A particle in a convex heptagon

The vertices are A(0, 0), B(5, 1), C(8, 2), D(8, 4), E(7, 5), F(2, 6) and G(0, 2). Bound the lowest eigenvalue λ of the continuum −∇² with hard walls.

Bounds are rounded outwards (lower ones down, upper ones up), and mean energies are rounded up. Gaps and errors come from the printed bounds.

Each side has a linear function d that vanishes on it, and a point's distance from it is d/|∇d|.

side | function | length | value at (4, 3) | length/distance
AB | d₁ = 5y − x | √26 | 11 | 26/11
BC | d₂ = 3y + 2 − x | √10 | 7 | 10/7
CD | d₃ = 8 − x | 2 | 4 | 1/2
DE | d₄ = 12 − x − y | √2 | 5 | 2/5
EF | d₅ = 32 − x − 5y | √26 | 13 | 2
FG | d₆ = 2x + 2 − y | 2√5 | 7 | 10/7
GA | d₇ = x | 2 | 4 | 1/2

The area is S = 33, the perimeter P = 23.247, and the last column adds up to Q = 8.6208. As 11d₁ + 9d₅ + 10d₆ = 308, the inradius is R ≤ 308/(11√26 + 9√26 + 10√5) ≤ 2.478. With j = 2.4048255… the first zero of J₀, the classical inequalities for convex regions give:

name | inequality | bound
Hersch | λ ≥ (π/2R)² | 0.4018
Makai | λ ≥ (πP/4S)² | 0.3061
Faber–Krahn | λ ≥ πj²/S | 0.5505
Pólya–Szegő | λ ≤ j²Q/2S | 0.7554
Pólya | λ ≤ (πP/2S)² | 1.225

Next, |∇ψ|² = (∂yψ)² + (∂xψ)². The longest chords in these directions are (28/5)×(0, 1) (between F and (2, 2/5)) and 8×(1, 0) (between G and C). On a chord t×v, the squared derivative along v costs at least π²/t², so λ ≥ π²(25/784 + 1/64) ≥ 0.4689.

Barta's bound is the infimum of −∇²φ/φ for a positive φ. With φ = d₁^0.9 d₂^0.1 d₃^0.9 d₅^0.9 d₆^0.6 d₇^0.4 that ratio is

2.34/d₁² + 0.9/d₂² + 0.09/d₃² + 2.34/d₅² + 1.2/d₆² + 0.24/d₇² − 2.88/(d₁d₂) − 1.62/(d₁d₃) + 38.88/(d₁d₅) + 7.56/(d₁d₆) + 0.72/(d₁d₇) − 0.18/(d₂d₃) + 2.52/(d₂d₅) + 0.6/(d₂d₆) + 0.08/(d₂d₇) − 1.62/(d₃d₅) + 2.16/(d₃d₆) + 0.72/(d₃d₇) − 3.24/(d₅d₆) + 0.72/(d₅d₇) − 0.96/(d₆d₇).

Exact Bernstein coefficients on 24 triangles show it to be at least 0.47. At (3.9, 3.4), where d = (13.1, 8.3, 4.1, 4.7, 11.1, 6.4, 3.9), it is 0.4713. This bound is below Faber–Krahn's.

Crouzeix–Raviart elements prove λ₂ ≥ 1.26, so Temple's bound is mean − variance/(1.26 − mean). The trial states are d₁d₂d₃d₄d₅d₆d₇ times a polynomial. The mean energy and variance below belong to the polynomial that is best for Temple, and Rayleigh's upper bound has its own.

degree | terms | mean | variance | Temple | Rayleigh | gap/Rayleigh | time
0 | 1 | 0.7214 | 0.34506 | 0.0807 | 0.7214 | 89% | 5 ms
1 | 3 | 0.7722 | 0.26037 | 0.2384 | 0.7112 | 66% | 6 ms
2 | 6 | 0.7796 | 0.24447 | 0.2707 | 0.6887 | 61% | 7 ms
4 | 15 | 0.7784 | 0.2111 | 0.3400 | 0.6737 | 50% | 10 ms
6 | 28 | 0.7707 | 0.1925 | 0.3772 | 0.6683 | 44% | 20 ms
8 | 45 | 0.7654 | 0.17127 | 0.4191 | 0.6661 | 37% | 40 ms

Lehmann–Goerisch with 1086 quintic finite-element functions gives 0.6635854 ≤ λ ≤ 0.6635857. Measured from the latter, Temple's error at degree 8 is about 97 times Rayleigh's. At B, with 172.9°, ψ grows as r^1.04, but these polynomials as r².